Four spin-polarized fermions on Haldane's sphere at 2l = 12 with Gaussian repulsion

N = 4 spin-polarized fermions share the 13 orbitals of one Landau level on a sphere, a finite shell with l = 6. That is the value 2l = (7/2) N − 2 of Jain's ν = 2/7 state. With n_m the number of pairs of angular momentum 2l − m (m odd), and Haldane's pseudopotentials V_m as coefficients,
H = 0.138 n₁ + 0.02 n₃ + 0.003 n₅ + 0.001 n₇.
These are the rounded values for exp(−r²/2) in the n = 0 Landau level, with r the chord in magnetic lengths ℓ and radius √6. There is no neutralizing background. Bound the ground-state energy E.

Bounds are rounded outwards (lower ones down, upper ones up), and the certificate's constant down. Gaps come from the printed numbers.

The 6 numbers n_m ≥ 0 sum to 6. Spread evenly over the pair states they give 0.27769, the mean energy of all 715 states. The occupations 1000000111000 of the L_z orbitals give E ≤ 0.12280. An unrestricted determinant (60 ms) gives E ≤ 0.07669. The best vector in 43 occupation states (10 ms) gives E ≤ 0.03524. Gaps to the best upper bound are given as shares of the 0.24245 gained below that mean.

Minimizing ⟨H⟩ over mean n_m, under conditions that every state obeys, bounds E from below. The rank-k density multipole has the square G_k = 4 + 2 Σ R_k(m) n_m ≥ 0, where the 6j symbol in R_k(m) = 13(−1)^m{6 6 12−m; 6 6 k} makes it a polynomial in x = (12 − m)(13 − m)/84 − 1: R₁ = x, R₂ = (84 x² + x − 28)/55.
With G₁ alone, the minimum 0.01800 has n₅ = 6, where R₁ ≈ −0.333 and G₁ = 0. Dually, with rounded multipliers, every V_m ≥ 0.0051 + 0.0065 R₁, and Σ R_k n_m ≥ −2, so E ≥ 6·0.0051 − 2·0.0065 ≥ 0.01760.
With G₁ and G₂ alone, the minimum 0.01969 has n₃ ≈ 0.112, n₅ ≈ 5.82 and n₁₁ = 7/99, where R₂ ≈ −0.500, −0.345, 0.929 and G₁ = G₂ = 0. Dually, again with rounded multipliers, every V_m ≥ 0.0280 + 0.0509 R₁ + 0.0233 R₂, so E ≥ 6·0.0280 − 2·0.0742 ≥ 0.01960.
With G₁, …, G₅ alone, the minimum 0.02067 has n₃ ≈ 0.186, n₅ ≈ 5.57 and n₇ ≈ 0.243, where R₅ ≈ 0.263, −0.377, 0.211 and G₁ = G₅ = 0.
With G₁, …, G₁₀ alone, the minimum 0.02232 has n₃ ≈ 0.301, n₅ ≈ 5.31 and n₇ ≈ 0.393, where R₉ ≈ −0.139, −0.389, 0.263 and G₁ = G₉ = 0.
Each row gives the bound, and the multipole that its minimum violates most, both from unrounded n_m.
conditions | E ≥ | gap | worst multipole | time
G_k, k ≤ 1 | 0.01800 | 7.1% | G₉ = −0.66 | <1 ms
G_k, k ≤ 2 | 0.01969 | 6.4% | G₉ = −0.54 | <1 ms
G_k, k ≤ 3 | 0.01969 | 6.4% | G₉ = −0.54 | <1 ms
G_k, k ≤ 4 | 0.01969 | 6.4% | G₉ = −0.54 | <1 ms
G_k, k ≤ 5 | 0.02067 | 6.0% | G₉ = −0.25 | <1 ms
G_k, k ≤ 6 | 0.02067 | 6.0% | G₉ = −0.25 | <1 ms
G_k, k ≤ 8 | 0.02067 | 6.0% | G₉ = −0.25 | <1 ms
G_k, k ≤ 10 | 0.02232 | 5.3% | all ≥ 0 | <1 ms
Onsager's choice, subtracting the potential's own multipole expansion, gives −0.39427 (gap 177%).

A rounded certificate for the full linear program subtracts
0.017 G₁ + 0.0065 G₉
from H, leaving the constant −0.094000 and pair energies ≥ 0.019372. So E ≥ 6·0.019372 − 0.094000 ≥ 0.02223. The best trial state's excess of 0.01301 over that sits, by unrounded values, in G₉ (74%), n₉ (22%) and n₁₁ (3%), with the other 1% in smaller terms. The unrounded certificate, which isn't printed, proves the stronger 0.02232.

For cubic O, O†O + OO† has no three-body part, so it constrains the n_m too. Its positivity for O = a†a†a† (T1: 13 blocks up to 2×2, 20 ms) leaves the bound as it is. Adding O = a†a†a (T2: 17 blocks up to 6×6, 60 ms) gives 0.03458 (gap 0.27%). In all, 0.03458 ≤ E ≤ 0.03524, with the lower bound from the run with T2, whose own certificate isn't printed.

The mean n_m at each optimum, and the structure factor from all the unrounded n_m (uncertified):
m | x | spread evenly | linear program | + T1, T2 | best trial
1 | 0.57 | 1.77 | 0 | 0.00 | 0.00
3 | 0.07 | 1.46 | 0.30 | 1.14 | 1.19
5 | −0.33 | 1.15 | 5.31 | 3.61 | 3.46
7 | −0.64 | 0.85 | 0.39 | 0.90 | 1.08
9 | −0.86 | 0.54 | 0 | 0.35 | 0.24
11 | −0.98 | 0.23 | 0 | 0.00 | 0.03
G_k/4 for k = 1, …, 12, linear program: 0, 0.03, 2.13, 1.14, 0.08, 1.21, 1.77, 0.79, 0, 0.20, 0.70, 0.95.
+ T1, T2: 0.00, 0.25, 1.75, 1.11, 0.62, 1.04, 1.30, 0.73, 0.31, 0.41, 0.61, 0.87.
Best trial: 0.00, 0.25, 1.75, 1.09, 0.65, 1.08, 1.20, 0.76, 0.37, 0.37, 0.61, 0.87.

Adding ⟨H⟩ ≤ 0.03527 (just above the upper bound) and extremizing each quantity proves that every ground state has ⟨n₁⟩ ≤ 0.01, 1.12 ≤ ⟨n₃⟩ ≤ 1.20, 6.63 ≤ ⟨G₃⟩ ≤ 7.20 and G₁ ≤ 0.0338. As L(L + 1) = 42 G₁, its angular momentum is L = 0, out of a possible 18.